Delsarte–Yudin bounds for 50 pure states on ℂP³ with the logarithmic repulsion −ln r

N = 50 pure states of a system with 4 levels act as classical particles. Unit vectors x and y have the distance r = √(1 − |⟨x,y⟩|²). The energy E sums −ln r over all 1225 pairs, and E₀ is its minimum.

Bounds are rounded outwards (lower ones down, upper ones up). Gaps come from the printed bounds, and shares of the gap are rounded so that they add up.

With t = |⟨x,y⟩|², a pair has f(t) = −½ ln(1 − t). The zonal polynomials of ℂP³ are P₁ = (4t − 1)/3, P₂ = (15t² − 10t + 1)/6, P₃ = (56t³ − 63t² + 18t − 1)/10, P₄ = (210t⁴ − 336t³ + 168t² − 28t + 1)/15, … By the addition theorem, each structure factor S_k = 1 + (1/25) Σ_pairs P_k(t) is a sum of squares. For h = Σ c_k P_k,
E = 1250 c₀ − 25 h(1) + Σ_pairs (f − h) + 25 Σ_(k≥1) c_k S_k,
so E₀ ≥ 1250 c₀ − 25 h(1) if h ≤ f and c₁, c₂, … ≥ 0.

Where should h touch f? The uniform moments are ⟨t^j⟩ = 1/4, 1/10, 1/20, 1/35, … If S₁ to S_m vanished, a particle's 49 partners would have Σ t^j = 50⟨t^j⟩ − 1 = 23/2, 4, 3/2, 3/7, … up to j = m. Rule m, the Gauss or Radau quadrature for these sums, puts w partners at each root t of a polynomial. As f's derivatives are nonnegative, its Hermite interpolant there is an h ≤ f. Each has c_k ≥ 0, and proves E₀ ≥ 25 Σ w f. The last column is the rule's own 1 + Σ w P_(m+1)(t), which no real configuration can make negative. All entries are calculated from the unrounded t and w.
m | polynomial | t (w) | f(t) | lower bound | S_(m+1)
1 | 98t − 23 | 0.235 (49) | 0.1337 | 163.8 | −3.3
2 | t(23t − 8) | 0 (15.94), 8/23 (33.06) | 0, 0.2137 | 176.65 | −0.61
3 | 51t² − 22t + 1 | 0.052 (21.66), 0.380 (27.34) | 0.02651, 0.2388 | 177.570 | 2.0
At m = 4, the rule has a root outside (0, 1). Rule 3 has S₅ = 1.2, S₆ = 0.26, S₇ = 1.4, S₈ = 0.99, S₉ = 0.93, and nothing negative up to k = 16, so by duality those degrees add nothing.

For an explicit h of degree 3, round the nodes to 0.05, 0.05, 0.4, 0.4 (doubled where h is tangent). Calculated unrounded and shown to 6 decimals, f's divided differences are
order 0: 0.025647, 0.025647, 0.255413, 0.255413
order 1: 0.526316, 0.656475, 0.833333
order 2: 0.371883, 0.50531
order 3: 0.381221
h = 0.025647 + 0.526316(t − 0.05) + 0.371883(t − 0.05)² + 0.381221(t − 0.05)²(t − 0.4)
= −0.000121 + 0.505329t + 0.181272t² + 0.381221t³
= 0.1634 + 0.592169 P₁ + 0.244058 P₂ + 0.068075 P₃.
Here f − h = (t − 0.05)²(t − 0.4)² f⁽⁴⁾(ξ)/24 ≥ 0, h(1) = 1.067702 and E₀ ≥ 177.55.

The best of 1000 numerical descents has, numerically, 19 kinds of site, with t from 6×10⁻⁵ to 0.511. Its verified energy gives 177.570 ≤ E₀ ≤ 177.747. Random positions average 204.17, so the correlation energy (the amount that the upper bound saves) is 26.42. Relative to the correlation energy, the gap is 53% at degree 1, 4.2% at 2 and 0.67% at 3.

Of the remaining gap of 0.177, Σ (f − h) supplies 63.5% (all shares are uncertified, and from unrounded values). Here the trial's pairs are assigned to the relaxed optimum's nearest shell in t:
r | partners, relaxed | partners, trial | share of gap
0.788 | 27.3 | 27.92 | 44.5%
0.974 | 21.7 | 21.08 | 19.0%
The S_k supply 36.5%. Forbidding P_k at degree 3 adds the last column to the relative gap. A 0 means zero within the solvers' tolerance.
k | c_k | relaxed S_k | trial S_k | share of gap | loss
1 | 0.590 | 0 | 6.1×10⁻⁶ | under 0.1% | 544%
2 | 0.240 | 0 | 0.00043 | 1.5% | 52%
3 | 0.0651 | 0 | 0.038 | 35.0% | 3.5%

No slack term can exceed the gap, so a ground state has every r ≥ 0.37 (by interval bounds on the last f − h; the trial's least is 0.700) and S₁ ≤ 0.177/(25c₁) ≤ 0.012.